Quantum bond vibrations in the dication of [16]annulene, C₁₆H₁₆²⁺

In a Su–Schrieffer–Heeger model without Coulomb terms, 14 π electrons in all, each of spin ½, move on 16 carbon atoms, bonded along 1–2–3–4–5–6–7–8–9–10–11–12–13–14–15–16–1. The one-electron matrix h has −t on each of the 16 bonds, and each t is the coordinate of its own untruncated oscillator, with the potential (t − 1)²/κ and the quantum ω. In units of an unstrained bond's hopping, κ = 0.4 and ω = 0.1. Enclose the ground energy E, counted from the free oscillators' zero-point energy.

Bounds are rounded outwards (lower ones down, upper ones up), and both terms of a bond's energy are rounded so as to lower it. The tables' gaps come from the printed numbers.

At t = 1, det(x + h) = x²(x − 2)(x + 2)(x² − 2)²(x⁴ − 4x² + 2)². The occupied Hückel levels are −2.000, −1.848, −1.848, −1.414, −1.414, −0.765, −0.765, which before rounding give −20.109. A Lewis structure that doubles 1–16, 2–3, 4–5, 6–7, 8–9, 10–11, 12–13, at t = 1.4, gives E ≤ −7·2.4 = −16.8.

At any geometry the electrons' energy is at least −tr|X| − 2μ, with X = h − μ, and tr|X| ≤ tr(A + XA⁻¹X)/2 for every matrix A > 0. That is quadratic in the t's, so H lies above a set of softened harmonic oscillators. For μ = 0 and a diagonal A, each atom adds −A/2. A bond gains −ct², with c the mean of 1/A on its two atoms, and its ground energy is −c/(1 − κc) + (ω/2)(√(1 − κc) − 1).
A = 1.8, as in McClelland's bound, gives E ≥ −16·0.9 − 16(0.7143 + 0.006) = −25.9248.

From above, relaxing the bonds to t = 1 + κp, with p the bond order, moves the levels to −2.50, −2.31, −2.31, −1.77, −1.77, −0.96, −0.96, at an elastic cost of 2.527. From the unrounded levels, that determinant gives E ≤ −22.636, and mixing in states with one phonon and one electron–hole pair gives E ≤ −22.675 (20 ms). The unrounded levels' HOMO–LUMO gap goes from 0.765 to 0.958. The tables give upper minus lower bound relative to the upper bound's gain over Hückel, here 2.566. The choice A = |X|, with μ at the Fermi level, makes the inequality exact at one geometry. At the relaxed one its diagonal is 1.63, 1.63, 1.63, 1.63, 1.63, 1.63, 1.63, 1.63, 1.63, 1.63, 1.63, 1.63, 1.63, 1.63, 1.63, 1.63. The first row is worked above, and each later bound is a separate certificate with a full matrix A.
A | E ≥ | gap
a number | −25.9248 | 127%
|X| with every t ≈ 1.25 | −22.805 | 5.1%
|X| at the relaxed geometry | −22.805 | 5.1%
optimized (30 ms) | −22.802 | 4.9%

At the relaxed geometry the comparison potential touches the true one and is convex, so for classical nuclei that geometry is the global minimum (to 10⁻⁶ in energy). The optimized A leaves frequencies of 0.71, 0.71, 0.71, 0.74, 0.74, 0.77, 0.77, 0.80, 0.80, 0.83, 0.83, 0.86, 0.86, 0.88, 0.88, 0.88 times ω. Against the determinant it loses 0.166, 1.8% of that in the potential's minimum and 98.2% in zero-point energy, while the phonon admixture gains 0.039. Uncertified:
bonds | Hückel p | relaxed t | mean t in the lower bound
1–2, 1–16, 2–3, 3–4, 4–5, 5–6, 6–7, 7–8 and 8 more | 0.63 | 1.25 | 1.25

one change | range of relaxed t | E ≥, relaxed A | E ≥, optimized A | E ≤ | gap
ω = 0.03 | as above | −22.688 | −22.687 | −22.649 | 1.5%
ω = 0.3 | as above | −23.140 | −23.115 | −22.740 | 14%
ω = 0.5 | as above | −23.475 | −23.412 | −22.793 | 23%
ω = 1 | as above | −24.313 | −24.104 | −22.893 | 43%
κ = 0.1 | 1.06 | −20.787 | −20.786 | −20.752 | 5.3%
κ = 0.2 | 1.13 | −21.461 | −21.460 | −21.394 | 5.1%
κ = 0.3 | 1.19 | −22.134 | −22.132 | −22.035 | 5.0%
κ = 1.2 | 1.75 | unstable | −28.143 | −27.775 | 4.8%
κ = 1.5 | 1.94 | unstable | −30.190 | −29.682 | 5.3%